A donor in a flat parabolic wire

The confinement has ω_x = 0.25. In effective atomic units and without spin, H = ½p² + 0.03125x² − 1/r. Enclose E, the lowest level with even parity under x → −x and odd parity under y → −y, in the 2D continuum.

Bounds, including intermediate ones, are rounded outwards (lower ones down, upper ones up), and each ε up to which W ≥ 0 is proved is rounded down. Gaps and percentages come from the printed numbers.

Expanded, H = H₀ − 1/r with H₀ = ½p² + 0.03125x². Its normal modes have Ω = 0.25 along x, and motion along y is free. So its spectrum in the sector starts at E₀ = 0.125.

Dropping the harmonic terms leaves the Coulomb level n = 3/2, so E ≥ −2/9. Giving 0.465p² to the attraction puts its level n = 3/2 at −(2/9)/0.93. Then H₀ − 0.465p² starts at 0.125·√0.07 ≥ 0.0330. Together, E ≥ −0.2060. From above, the trial function r e^(−λr) with n, abs(m) = 3/2, 1 has ⟨H⟩ = 0.5λ² − (2/3)λ + (5/128)/λ², and λ = 0.81 gives E ≤ −0.1524.

To prove E ≥ ε, show that H − ε has no negative eigenvalue. For a share t of the kinetic energy, write H − ε = [t(p² + λ²)/2 − 1/r] + W. The bracket is diagonal in the Sturmians, which are Coulomb functions with the common exponent λ and ⟨1/r⟩ = 1. Its entries are tλn − 1, with n = radial nodes + |m| + ½, so only the first few are negative. If W ≥ 0, then W ≥ WP(PWP)⁻¹PW for any projector P (Aronszajn), and with P on a few Sturmians that leaves a finite matrix. For one function φ, with w = ⟨s, Wφ⟩ on each Sturmian s, the determinant changes sign, so that one negative eigenvalue is lifted, if ⟨φ, Wφ⟩ + Σw²/(tλn − 1) < 0. Sturmians left out of a table have w = 0.

Take t = 0.62, λ = 0.9 and ε = −0.1763. Then H₀ − 0.31p² starts at 0.125·√0.38 ≥ 0.077055. That is at least ε + tλ²/2 = 0.0748, so W ≥ 0. For the single Sturmian φ with n, abs(m) = 3/2, 1,
  Wφ = [0.513/r − 0.2287 + 0.03125x²]φ.
The table has each operator's element between s and φ at λ = 1. By scaling, w is their sum with the weights −0.2287/0.9 ≈ −0.254111 and 0.03125/0.9³ ≈ 0.0428669, plus 0.513 for s = φ.
s (n, abs(m)) | overlap | x² | w | tλn − 1 | w²/(tλn − 1)
3/2, 1 | 3/2 | 15/8 | 0.21221 | −0.163 | −0.27628
5/2, 1 | −√3/2 | −15√3/8 | 0.080852 | 0.395 | 0.016549
7/2, 1 | 0 | 15√6/16 | 0.098439 | 0.953 | 0.010168
7/2, 3 | 0 | 21√10/16 | 0.17792 | 0.953 | 0.033217
9/2, 1 | 0 | −3√10/16 | −0.025417 | 1.511 | 4.28e-4
9/2, 3 | 0 | −3√70/16 | −0.067247 | 1.511 | 0.0029928
The last column and ⟨φ, Wφ⟩ = 0.21221 add up to −7.2e-4 < 0. That lifts the bracket's only negative entry, so E ≥ −0.1763.

A mixture φ = Σ c·s does better, at t = 0.51, λ = 1 and ε = −0.17. Then H₀ − 0.255p² starts at 0.125·√0.49 ≥ 0.087500. That covers ε + tλ²/2 = 0.085. With ⟨X⟩ for ⟨s, Xφ⟩ at λ = 1,
  w = ⟨s, Wφ⟩ = 0.49·n·c − 0.33⟨1⟩ + 0.03125⟨x²⟩.
s (n, abs(m)) | c | ⟨1⟩ | ⟨x²⟩ | w | tλn − 1 | w²/(tλn − 1)
3/2, 1 | 10 | 16.73 | 21.09 | 2.488 | −0.235 | −26.34
5/2, 1 | −2 | −13.660 | −39.245 | 0.8314 | 0.275 | 2.514
7/2, 1 | 0 | 2.828427 | 29.88452 | 5.103e-4 | 0.785 | 3.3e-7
7/2, 3 | −1 | −3.5000 | 33.968 | 0.5015 | 0.785 | 0.3204
9/2, 1 | 0 | 0 | −7.182 | −0.2244 | 1.295 | 0.039
9/2, 3 | 0 | 1.323 | −3.518 | −0.5465 | 1.295 | 0.2306
11/2, 1 | 0 | 0 | −2.004 | −0.06263 | 1.805 | 0.0022
11/2, 3 | 0 | 0 | −10.61 | −0.3316 | 1.805 | 0.061
11/2, 5 | 0 | 0 | −24.404 | −0.7626 | 1.805 | 0.3222
13/2, 1 | 0 | 0 | 0.9057 | 0.02830 | 2.315 | 3.5e-4
13/2, 3 | 0 | 0 | 3.437 | 0.1074 | 2.315 | 0.0050
13/2, 5 | 0 | 0 | 7.358 | 0.2299 | 2.315 | 0.023
Here Σ cw = 22.72 and the last column sums to −22.82. Their total is negative, so E ≥ −0.17.

Now P takes all Sturmians with n ≤ N. The upper bound is Rayleigh–Ritz's in the same shells, with its own λ, and both are checked in interval arithmetic.
N | functions | λ | t | lower | upper | gap/binding | seconds, given λ
3/2 | 1 | 0.9 | 0.62 | −0.1761 | −0.152 | 0.083 | 0.009
5/2 | 2 | 0.7 | 0.87 | −0.1707 | −0.155 | 0.054 | 0.009
7/2 | 4 | 0.95 | 0.55 | −0.1681 | −0.1656 | 0.0086 | 0.009
11/2 | 9 | 0.95 | 0.55 | −0.16715 | −0.16671 | 0.0015 | 0.009
15/2 | 16 | 1.2 | 0.369 | −0.166864 | −0.166826 | 1.3e-4 | 0.02
21/2 | 30 | 1.2 | 0.369 | −0.1668446 | −0.1668413 | 1.1e-5 | 0.02
29/2 | 56 | 1.2 | 0.36 | −0.166842581 | −0.166842510 | 2.4e-7 | 0.01
The binding energy obeys 0.291842510 ≤ E₀ − E ≤ 0.291842581, and relative gaps use its lower end. The earlier lower bounds fall short of the best upper one by 19% (free atom), 13% (shared kinetic energy), 3.2% (one-function projection) and 1.1% (mixture). For a host like GaAs (mass 0.067, permittivity 12.5) the energy unit is 11.7 meV, so this level lies about 3.41 meV below E₀.

Perturbation theory from −2/9 adds 45/512 at first order, and −0.05518 (|m| = 1) and −0.06996 (|m| = 3) at second order. Its total, −0.2595, is below the best lower bound by 32% of the binding energy.

Keeping only the lowest angular momenta, at N = 21/2 and the same λ, with t searched afresh:
max abs(m) | its weight in ψ at N = 29/2 (uncertified) | lower | upper
1 | 0.97878 | −0.1752 | −0.156
3 | 0.02019 | −0.16745 | −0.16606
5 | 9.6e-4 | −0.166909 | −0.166768
7 | 6.7e-5 | −0.1668515 | −0.1668342

At N = 21/2 and λ = 1.2, a small t leaves more Sturmians with tλn < 1, and a large t makes W ≥ 0 fail sooner:
t | 1/(tλ) | W ≥ 0 is proved up to ε = | lower
0.04 | 20.8 | 0.0936 | none found
0.09 | 9.26 | 0.0544 | −0.166934
0.2 | 4.17 | −0.0322 | −0.1668513
0.369 | 2.26 | −0.1664 | −0.1668446
0.68 | 1.23 | −0.4189 | −0.419

The best Ritz function's moments (uncertified), with the first trial's in brackets, are ⟨1/r⟩ ≈ 0.503 (0.540), ⟨x²⟩ ≈ 1.36 (1.91) and ⟨y²⟩ ≈ 6.94 (5.72).

Other levels, bounded the same way:
sector | level | lower | upper | level − E ≥ | ≤
even in x, even in y | 1 | −1.99420 | −1.99419 | −1.82736 | −1.82734
odd in x, even in y | 1 | −0.07041 | −0.07040 | 0.09643 | 0.09645
odd in x, odd in y | 1 | 0.18330 | 0.18331 | 0.35014 | 0.35016

Varying a factor on the confining frequencies:
factor | E₀ | binding at least | at most
0.3 | 0.0375 | 0.25254 | 0.25255
0.7 | 0.0875 | 0.27822 | 0.27823
1 | 0.125 | 0.29184 | 0.29185
1.4 | 0.175 | 0.30584 | 0.30587